Energy bounds for the spin-1 XX–Heisenberg chain with bonds from the substitution A → AB, B → BAA

An infinite chain has spins Sₙ of length 1 (ħ = 1). A bond of type A adds 0.25 (SˣₙSˣₙ₊₁ + SʸₙSʸₙ₊₁) to H, and one of type B adds Sₙ·Sₙ₊₁. The letters are those of the infinite word that A → AB, B → BAA generates. Bound the ground-state energy per site, e.

Bounds are rounded outwards (lower ones down, upper ones up). Gaps come from the printed bounds.

The word begins ABBAABAAABABBAAABABABBAA. The letter counts transform by [[1, 2], [1, 1]], with leading eigenvalue 1 + √2, so A and B have frequencies 2 − √2 and −1 + √2. Counting longer words in the substituted ones gives theirs likewise. Share each term equally among the windows of three spins that hold it. H is the sum of the windows' operators, so e is at least the mean of their lowest levels.

bonds | frequency | operator | lowest level
AA | (2 − √2)/2 | 0.125 (Sˣ₁Sˣ₂ + Sʸ₁Sʸ₂) + 0.125 (Sˣ₂Sˣ₃ + Sʸ₂Sʸ₃) | −√6/8 ≈ −0.3062
AB | (2 − √2)/2 | 0.125 (Sˣ₁Sˣ₂ + Sʸ₁Sʸ₂) + 0.5 S₂·S₃ | −1.0388
BA | (2 − √2)/2 | 0.5 S₁·S₂ + 0.125 (Sˣ₂Sˣ₃ + Sʸ₂Sʸ₃) | −1.0388
BB | (−4 + 3√2)/2 | 0.5 S₁·S₂ + 0.5 S₂·S₃ | −1.5

So e ≥ −0.8802.

On four spins equal shares give −0.8660. Shares may depend on the word, if they still add up along the chain. These optimized and rounded ones do better:

bonds | frequency | operator | lowest level
AAA | (−4 + 3√2)/2 | 0.05 (Sˣ₁Sˣ₂ + Sʸ₁Sʸ₂) + 0.15 (Sˣ₂Sˣ₃ + Sʸ₂Sʸ₃) + 0.05 (Sˣ₃Sˣ₄ + Sʸ₃Sʸ₄) | −0.2955
AAB | 3 − 2√2 | 0.05 (Sˣ₁Sˣ₂ + Sʸ₁Sʸ₂) + 0.1 (Sˣ₂Sˣ₃ + Sʸ₂Sʸ₃) + 0.05 S₃·S₄ | −0.2486
ABA | 3 − 2√2 | 0.1 (Sˣ₁Sˣ₂ + Sʸ₁Sʸ₂) + 0.9 S₂·S₃ + 0.1 (Sˣ₃Sˣ₄ + Sʸ₃Sʸ₄) | −1.8429
ABB | (−4 + 3√2)/2 | 0.1 (Sˣ₁Sˣ₂ + Sʸ₁Sʸ₂) + 0.5 S₂·S₃ + 0.45 S₃·S₄ | −1.5323
BAA | 3 − 2√2 | 0.05 S₁·S₂ + 0.1 (Sˣ₂Sˣ₃ + Sʸ₂Sʸ₃) + 0.05 (Sˣ₃Sˣ₄ + Sʸ₃Sʸ₄) | −0.2486
BAB | (−4 + 3√2)/2 | 0.05 S₁·S₂ + 0.05 (Sˣ₂Sˣ₃ + Sʸ₂Sʸ₃) + 0.05 S₃·S₄ | −0.2199
BBA | (−4 + 3√2)/2 | 0.45 S₁·S₂ + 0.5 S₂·S₃ + 0.1 (Sˣ₃Sˣ₄ + Sʸ₃Sʸ₄) | −1.5323

So e ≥ −0.8359.

On five spins equal shares give −0.8462. These optimized and rounded ones do better:

bonds | frequency | operator | lowest level
AAAB | (−4 + 3√2)/2 | 0.02 (Sˣ₁Sˣ₂ + Sʸ₁Sʸ₂) + 0.1 (Sˣ₂Sˣ₃ + Sʸ₂Sʸ₃) + 0.02 (Sˣ₃Sˣ₄ + Sʸ₃Sʸ₄) + 0.02 S₄·S₅ | −0.2004
AABA | (−4 + 3√2)/2 | 0.04 (Sˣ₁Sˣ₂ + Sʸ₁Sʸ₂) + 0.2 (Sˣ₂Sˣ₃ + Sʸ₂Sʸ₃) + 0.66 S₃·S₄ + 0.09 (Sˣ₄Sˣ₅ + Sʸ₄Sʸ₅) | −1.4752
AABB | (10 − 7√2)/2 | 0.04 (Sˣ₁Sˣ₂ + Sʸ₁Sʸ₂) + 0.22 (Sˣ₂Sˣ₃ + Sʸ₂Sʸ₃) + 0.54 S₃·S₄ + 0.44 S₄·S₅ | −1.7365
ABAA | (10 − 7√2)/2 | 0.02 (Sˣ₁Sˣ₂ + Sʸ₁Sʸ₂) + 0.32 S₂·S₃ + 0.12 (Sˣ₃Sˣ₄ + Sʸ₃Sʸ₄) + 0.03 (Sˣ₄Sˣ₅ + Sʸ₄Sʸ₅) | −0.7299
ABAB | (−4 + 3√2)/2 | 0.02 (Sˣ₁Sˣ₂ + Sʸ₁Sʸ₂) + 0.06 S₂·S₃ | −0.1279
ABBA | (−4 + 3√2)/2 | 0.01 (Sˣ₄Sˣ₅ + Sʸ₄Sʸ₅) | −√2/100 ≈ −0.0141
BAAA | (−4 + 3√2)/2 | 0.02 (Sˣ₂Sˣ₃ + Sʸ₂Sʸ₃) + 0.08 (Sˣ₃Sˣ₄ + Sʸ₃Sʸ₄) + 0.01 (Sˣ₄Sˣ₅ + Sʸ₄Sʸ₅) | −0.1330
BAAB | (10 − 7√2)/2 | 0.02 S₄·S₅ | −0.04
BABA | (10 − 7√2)/2 | 0.26 S₁·S₂ + 0.14 (Sˣ₂Sˣ₃ + Sʸ₂Sʸ₃) + 0.68 S₃·S₄ + 0.09 (Sˣ₄Sˣ₅ + Sʸ₄Sʸ₅) | −1.9157
BABB | −7 + 5√2 | 0.26 S₁·S₂ + 0.16 (Sˣ₂Sˣ₃ + Sʸ₂Sʸ₃) + 0.56 S₃·S₄ + 0.44 S₄·S₅ | −2.0868
BBAA | (−4 + 3√2)/2 | 0.44 S₁·S₂ + 0.56 S₂·S₃ + 0.2 (Sˣ₃Sˣ₄ + Sʸ₃Sʸ₄) + 0.03 (Sˣ₄Sˣ₅ + Sʸ₄Sʸ₅) | −1.7348

So e ≥ −0.8177.

From above, cut the chain into blocks in symmetrized ground states, so that cut bonds average to zero. For example, open blocks have ground energies −0.354 for A, −2.000 for B, −0.894 for AAA, −2.408 for AAB, −2.216 for ABA, −3.274 for ABB and −4.028 for BAB. Optimized cuts give e ≤ −0.653 for blocks of up to 2 spins, −0.772 for 4, −0.784 for 6, −0.789 for 8 and −0.793 for 10. With up to six, the main blocks are BBAA (35% of the spins), BBAAB (18%) and BAAAB (13%). After 8 substitutions A and B become blocks of 985 and 1393 spins that tile the chain with the frequencies of A and B. On them, matrix-product states of bond dimension 16 have energies of at most −789.44 and −1116.03, so the mean energy over the mean length gives e ≤ −0.8013.

In the optimized lower bounds below, each window may pass to the next any operator on their common spins, which can beat the shares printed above. A gap is the distance to −0.8013, as a fraction of |e| ≈ 0.8013.

spins | words | equal shares | gap | optimized | gap | time
3 | 4 | −0.8802 | 9.8% | −0.873 | 8.9% | 0.3 s
4 | 7 | −0.8660 | 8.1% | −0.830 | 3.6% | 1 s
5 | 11 | −0.8462 | 5.6% | −0.8113 | 1.2% | 21 s

Hence −0.8113 ≤ e ≤ −0.8013. The lower bound comes from the optimized windows of five spins in this table, by a separate certificate that is not printed.